Relaxation of a shock in a biased exclusion process with up to 2 particles a site

A particle hops from a site with a to a neighbour with b at rate u(a)v(b) times 4/5 to the right and 1/5 to the left, where u(1…2) = 1, 3 and v(0…1) = 3, 1. Detailed balance makes minus the generator similar to a symmetric H = Σhᵢ on the infinite chain. Bound Δ, the infimum of its positive spectrum over finite changes to the empty chain, the full chain and the kink that is empty on the left and full on the right.

All bounds are rounded outwards (lower ones down, upper ones up). The percentage width comes from the printed bounds, as does the percentage after “more than”, which is rounded up.

By occupations, minus the generator has these nonzero blocks on one bond:
01 10 (and 1 more with this spectrum): [[3,−3], [−12,12]]/5, eigenvalues 0, 3
02 11 20: [[9,−9,0], [−4,5,−1], [0,−36,36]]/5, characteristic polynomial x(25x² − 250x + 477), eigenvalues 0, (25 − 2√37)/5, (25 + 2√37)/5
The largest eigenvalue of any block is at most 15/2. The slowest blocks on two bonds are
001 010 100 (and 1 more with this spectrum): [[3,−3,0], [−12,15,−3], [0,−12,12]]/5, eigenvalues 0, 9/5, 21/5
002 011 020 101 110 200 (and 1 more with this spectrum): [[9,−9,0,0,0,0], [−4,8,−1,−3,0,0], [0,−36,45,0,−9,0], [0,−12,0,15,−3,0], [0,0,−4,−12,17,−1], [0,0,0,0,−36,36]]/5, eigenvalues 0, 1.78, 2.95, 4.27, 7.51, …
012 021 102 111 120 201 210: [[6,−3,−3,0,0,0,0], [−12,21,0,−9,0,0,0], [−12,0,21,−9,0,0,0], [0,−4,−4,10,−1,−1,0], [0,0,0,−36,39,0,−3], [0,0,0,−36,0,39,−3], [0,0,0,0,−12,−12,24]]/5, eigenvalues 0, 1.35, 4.13, 21/5, 5.57, …

Upper bounds. A lone particle or hole has the band w(1 − (4/5)cos k), with w = 3, so Δ ≤ 3/5. A kink's sector has exactly one zero mode, so by min–max the second level of any truncation is at least Δ. The configurations …00122…, …001022…, …002122…, …0010022…, …0011122…, …0022122… give [[6,−3,−3,0,0,0], [−12,24,0,−3,−9,0], [−12,0,24,0,−9,−3], [0,−12,0,24,0,0], [0,−4,−4,0,16,0], [0,0,−12,0,0,24]]/5, whose lowest level is about 0.297 and whose second is at most 2.48. A droplet, a few particles in the empty chain or holes in the full one, has no zero mode, so its first level counts. It is taken up to translation, at k = 0. Keeping more and more configurations, and leaving out sectors that repeat a last bound:
sector of | configurations kept | Δ ≤ | seconds, including any abandoned larger truncations
…0022… | 5, 19, 147 | 2.48, 1.63, 0.741 | 0.8
…00122… | 6, 22, 164 | 2.48, 1.22, 0.708 | 0.5
…00200… | 3, 5, 9, 15, 31 | 1.82, 1.33, 1.19, 1.17, 1.16 | 0.04
…002100… | 8, 19, 53, 134, 526 | 2.41, 1.86, 1.69, 1.66, 1.66 | 1

Lower bounds. Let εₘ be the least nonzero level of m consecutive terms with open ends. Terms more than 1 apart commute, so their products are ≥ 0, and ‖h‖ ≤ 15/2. Squaring the block and adding its translates, as Knabe did, then gives Δ ≥ (mεₘ − 15/2)/(m − 1), which no length below makes positive. More flexibly, a semidefinite program makes Σᵢⱼhᵢhⱼ/(m − |i − j|) − γΣhᵢ/m + Y⊗1 − 1⊗Y ≥ 0 on the block, where Y acts on the excited states of m − 1 terms, within each class of strings that they connect. Over all translates Y cancels and only distant products are missing, so H² ≥ γH and Δ ≥ γ.
m | largest matrix | εₘ ≥ | particles in it | unknowns in Y | γ | seconds
2 | 7 | 1.353 | 3 | 5 | 0.370 | 0.03
3 | 19 | 1.059 | 3 | 57 | 0.541 | 0.07
4 | 51 | 0.8458 | 5 | 513 | 0.549 | 0.3
5 | 141 | 0.7515 | 5 | 4355 | 0.551 | 19
6 | 393 | 0.6815 | 7 | – | not run | 0.5

What mattered at m = 4. Each version of that inequality is limited by a worst block state (uncertified), whose products at distance 0, 1, … add up to about the best γ, in units of its energy. With Y = 0 it has 12, 38, 38, 12% of its energy on successive terms, whereas Y forces equal shares.
version | % of its energy in the leading parts of h, by particles n on the bond | products by distance | γ
Y = 0 | n = 2: 44, n = 1: 28, n = 3: 28 | 2.959, −2.814, 0.010, 0.0002 | 0.156
no products beyond distance 1 | n = 1: 37, n = 3: 37, n = 2: 26 | 2.982, −2.448 | 0.534
full | n = 1: 38.6, n = 3: 38.6, n = 2: 22.8 | 2.974, −2.428, 0.003, 0.001 | 0.549

So 0.551 ≤ Δ ≤ 3/5, a width of 8.2% of the upper bound. No kink or droplet has a positive level more than 8.2% below the lower of the lone particle's and hole's bands.